3-state Potts model on the rectangular lattice, with J₁, J₂, J₅ and J₆

The infinite rectangular lattice consists of the integer points (x, y), with metric R² = x² + 2y². Each site has one of 3 colours s, and H = Σ J δ(sᵢ, sⱼ), counting each pair once, with couplings labelled by symmetry class.

class | R² | example | pairs per site
1 | 1 | (0,0) to (1,0) | 1
2 | 2 | (0,0) to (0,1) | 1
5 | 6 | (0,0) to (2,1) | 2
6 | 8 | (0,0) to (0,2) | 1

Bound the ground-state energy per site, E₀, for (J₁, J₂, J₅, J₆) = (8, −3, −1, 3), (−8, 8, −5, 4), (−8, −1, 1, 1), (5, 5, −5, 2), (10, 1, −4, 1) and (2, −1, 1, 2).

With spatial averages P = ⟨δ(sᵢ, sⱼ)⟩, the energy per site is E = J₁P₁ + J₂P₂ + 2J₅P₅ + J₆P₆. An inequality that holds in every state of a small cluster can be averaged over all the cluster's symmetry images. That makes it a linear constraint on these moments in any configuration, periodic or not. Below, a, b, c, … are the values on a cluster's sites, in order, and brackets give the classes of their pairs. Each step adds a constraint that the last optimum violates, and minimizes E again. The steps were picked from a wider search, with the final certificate known.

For (8, −3, −1, 3), E = 8P₁ − 3P₂ − 2P₅ + 3P₆. Term by term, E ≥ −5 at the moments (P₁, P₂, P₅, P₆) = (0, 1, 1, 0).
On the straight row a (0,0), b (0,1), c (0,2) [ab, bc in class 2; ac in 6], weights 1, −1, 1 give ⟨Σ N²⟩ = 3 − 4P₂ + 2P₆ ≥ 1, or L₁ = 1 − 2P₂ + P₆ ≥ 0. Here N is the total weight of the sites of one colour, and 3 integers with a given sum have the least Σ N² when as equal as possible. It was −1 at the last optimum; now linear programming gives E ≥ −7/2 at (0, 1/2, 1, 0).
On the triangle a (0,0), b (2,1), c (0,2) [ab, bc in 5; ac in 6], weights 1, −1, 1 give ⟨Σ N²⟩ = 3 − 4P₅ + 2P₆ ≥ 1, or L₂ = 1 − 2P₅ + P₆ ≥ 0. It was −1; now E ≥ −5/2 at (0, 1/2, 1/2, 0).
The certificate is E + 5/2 = (3/2)L₁ + L₂ + 8P₁ + (1/2)P₆, in which no term is negative. From above, a search of periodic cells suggests colour 1 where 2x + y ≡ 0, 1 mod 4; otherwise colour 2 (4-site cell). Per cell 0 of 4, 2 of 4, 4 of 8 and 0 of 4 pairs are alike, which matches the optimum, so E₀ = −5/2.
Relative to the ordering energy (a uniformly random configuration’s energy minus this one’s), 2 + 5/2 = 9/2, the gap went 56%, 22%, 0, and dropping one constraint reopens it to 33% (L₁) or 22% (L₂). For general couplings the multipliers are −J₂/2 on L₁, −J₅ on L₂, J₁ on P₁ and (J₂ + 2J₅ + 2J₆)/2 on P₆. Varying J₂ alone, the proof holds for −4 ≤ J₂ ≤ 0. Below −4 the structure is beaten by colour 1 where x ≡ 0 mod 2; otherwise colour 2 (2-site cell), with moments (0, 1, 1, 1). Above 0 it is beaten by colour 1 where x − y ≡ 0 mod 3; colour 2 for 2; otherwise colour 3 (3-site cell), with moments (0, 0, 1/2, 0).

For (−8, 8, −5, 4), E = −8P₁ + 8P₂ − 10P₅ + 4P₆. With L₁ and L₂, E ≥ −14 at (1, 0, 1, 1).
On the parallelogram a (0,0), b (−1,0), c (1,1), d (0,1) [ab, cd in 1; da in 2; bc in 5], one of a = b, b = c, c = d, d ≠ a must fail. Their failure rates obey 2(1 − P₁) + (1 − P₅) + (P₂) ≥ 1, or L₃ = 2 − 2P₁ + P₂ − P₅ ≥ 0. It was −1; now E ≥ −11 at (3/4, 0, 1/2, 0).
On (0,0), (1,0), (2,0) [ab, bc in 1; ac in a further class 4, with R² = 4], weights 1, −1, 1 give ⟨Σ N²⟩ = 3 − 4P₁ + 2P₄ ≥ 1, or 1 − 2P₁ + P₄ ≥ 0. On a (0,−1), b (0,0), c (2,0), d (0,1) [ab, bd in 2; bc in 4; ac, cd in 5; ad in 6], weights 1, 1, −1, 1 give ⟨Σ N²⟩ = 4 + 4P₂ − 4P₅ + 2P₆ − 2P₄ ≥ 1+1, or 1 + 2P₂ − 2P₅ + P₆ − P₄ ≥ 0. Adding these two cancels P₄ and leaves L₄ = 2 − 2P₁ + 2P₂ − 2P₅ + P₆ ≥ 0. It was −1/2; now E ≥ −10 at (1/2, 0, 1, 1).
The certificate is E + 10 = 2L₂ + 2L₃ + 2L₄ + 2P₂. Take colour 1 where x + 2y ≡ 0, 1 mod 4; otherwise colour 2 (4-site cell). Per cell 2 of 4, 0 of 4, 8 of 8 and 4 of 4 pairs are alike, which matches the optimum, so E₀ = −10.
Relative to the ordering energy, −2 + 10 = 8, the gap went 50%, 13%, 0, and dropping one constraint reopens it to 13% (L₄). Dropping just L₂ or L₃ costs nothing. As P₆ = 1 − L₂ − 2L₃ + 2L₄ − 2P₂, and P₆ ≤ 1 always, any configuration within ε of E₀ has 1 − ε ≤ P₆ ≤ 1.

For (−8, −1, 1, 1), E = −8P₁ − P₂ + 2P₅ + P₆. With L₁ to L₄, E ≥ −17/2 at (1, 1/2, 0, 0).
On the parallelogram a (1,1), b (0,1), c (0,0), d (−1,0) [ab, cd in 1; bc in 2; da in 5], one of a = b, b = c, c = d, d ≠ a must fail. Their failure rates obey 2(1 − P₁) + (1 − P₂) + (P₅) ≥ 1, or L₅ = 2 − 2P₁ − P₂ + P₅ ≥ 0. It was −1/2; now E ≥ −8 at (1, 0, 0, 0).
The certificate is E + 8 = L₅ + 6(1 − P₁) + P₅ + P₆. Take colour 1 where y ≡ 0 mod 3; colour 2 for 1; otherwise colour 3 (3-site cell). Per cell 3 of 3, 0 of 3, 0 of 6 and 0 of 3 pairs are alike, which matches the optimum, so E₀ = −8.
Relative to the ordering energy, −2 + 8 = 6, the gap went 8.3%, 0, and dropping one constraint reopens it to 8.3% (L₅). The simpler choice of colour 1 where y ≡ 0 mod 2; otherwise colour 2 (2-site cell) has moments (1, 0, 0, 1), so the certificate's nonzero term is P₆ = 1, and it lies 1 above the lower bound.

For (5, 5, −5, 2), E = 5P₁ + 5P₂ − 10P₅ + 2P₆. With L₁ to L₅, E ≥ −8 at (0, 0, 1, 1).
On (0,0), (1,0), (2,1) [ab in 1; bc in a further class 3, with R² = 3; ac in 5], weights 1, 1, −1 give ⟨Σ N²⟩ = 3 + 2P₁ − 2P₅ − 2P₃ ≥ 1, or 1 + P₁ − P₅ − P₃ ≥ 0. On the rectangle a (0,0), b (1,0), c (0,1), d (1,1) [ab, cd in 1; ac, bd in 2; ad, bc in 3], unit weights give ⟨Σ N²⟩ = 4 + 4P₁ + 4P₂ + 4P₃ ≥ 4+1+1, or −1 + 2P₁ + 2P₂ + 2P₃ ≥ 0. Adding these two with weights 2 and 1 cancels P₃ and leaves L₆ = 1 + 4P₁ + 2P₂ − 2P₅ ≥ 0. It was −1; now E ≥ −27/4 at (1/4, 0, 1, 1).
The certificate is E + 27/4 = 2L₂ + (5/4)L₆ + (5/2)P₂ + (7/2)(1 − P₅). Take colour 1 where x + 2y ≡ 0 mod 4; colour 2 for 1; otherwise colour 3 (4-site cell). Per cell 1 of 4, 0 of 4, 8 of 8 and 4 of 4 pairs are alike, which matches the optimum, so E₀ = −27/4.
Relative to the ordering energy, 2/3 + 27/4 = 89/12, the gap went 17%, 0, and dropping one constraint reopens it to 21% (L₂) or 17% (L₆). For general couplings the multipliers are J₆ on L₂, J₁/4 on L₆, (2J₂ − J₁)/2 on P₂ and (−J₁ − 4J₅ − 4J₆)/2 on (1 − P₅). Varying J₂ alone, the proof holds for J₂ ≥ 5/2. Below 5/2 the structure is beaten by colour 1 where x + 2y ≡ 0 mod 4; colour 2 for 2; otherwise colour 3 (4-site cell), with moments (0, 1/2, 1, 1).

For (10, 1, −4, 1), E = 10P₁ + P₂ − 8P₅ + P₆. With L₁ to L₆, E ≥ −13/2 at (0, 1/2, 1, 1).
The certificate is E + 13/2 = L₂ + (1/2)L₆ + 8P₁ + 5(1 − P₅). Take colour 1 where x + 2y ≡ 0 mod 4; colour 2 for 2; otherwise colour 3 (4-site cell). Per cell 0 of 4, 2 of 4, 8 of 8 and 4 of 4 pairs are alike, which matches the optimum, so E₀ = −13/2.
Relative to the ordering energy, 4/3 + 13/2 = 47/6, dropping one constraint reopens the gap to 13% (L₂) or 6.4% (L₆). The simpler choice of colour 1 where x ≡ 0 mod 2; otherwise colour 2 (2-site cell) has moments (0, 1, 1, 1), so the certificate's nonzero term is L₆ = 1, and it lies (1/2)·1 = 1/2 above the lower bound.

For (2, −1, 1, 2), E = 2P₁ − P₂ + 2P₅ + 2P₆. With L₁ to L₆, E ≥ −1/2 at (0, 1/2, 0, 0).
On a (0,−1), b (1,0), c (2,0), d (0,1) [bc in 1; ab, bd in 3; ac, cd in 5; ad in 6], unit weights give ⟨Σ N²⟩ = 4 + 2P₁ + 4P₅ + 2P₆ + 4P₃ ≥ 4+1+1, or −1 + P₁ + 2P₅ + P₆ + 2P₃ ≥ 0. On a (0,−1), b (0,0), c (2,0), d (0,1) [ab, bd in 2; bc in 4; ac, cd in 5; ad in 6], weights 1, −1, 1, 1 give ⟨Σ N²⟩ = 4 − 4P₂ + 4P₅ + 2P₆ − 2P₄ ≥ 1+1, or 1 − 2P₂ + 2P₅ + P₆ − P₄ ≥ 0. On a (0,−1), b (−1,0), c (0,0), d (1,0), e (0,1) [bc, cd in 1; ac, ce in 2; ab, ad, be, de in 3; bd in 4; ae in 6], weights −1, 1, 1, 1, −1 give ⟨Σ N²⟩ = 5 + 4P₁ − 4P₂ + 2P₆ − 8P₃ + 2P₄ ≥ 1, or 2 + 2P₁ − 2P₂ + P₆ − 4P₃ + P₄ ≥ 0. Adding these three with weights 2, 1 and 1 cancels P₃ and P₄ and leaves L₇ = 1 + 4P₁ − 4P₂ + 6P₅ + 4P₆ ≥ 0. It was −1; now E ≥ −1/4 at (0, 1/4, 0, 0).
The certificate is E + 1/4 = (1/4)L₇ + P₁ + (1/2)P₅ + P₆. Take colour 1 where 3x + 2y ≡ 0, 1, 2, 7 mod 12; colour 2 for 4, 5, 6, 11; otherwise colour 3 (12-site cell). Per cell 0 of 12, 3 of 12, 0 of 24 and 0 of 12 pairs are alike, which matches the optimum, so E₀ = −1/4.
Relative to the ordering energy, 5/3 + 1/4 = 23/12, the gap went 13%, 0, and dropping one constraint reopens it to 13% (L₇). As P₂ = 1/4 − (1/4)L₇ + P₁ + (3/2)P₅ + P₆, any configuration within ε of E₀ has 1/4 − ε ≤ P₂ ≤ 1/4 + 3ε.

The searches whose results were kept took 0.3 s.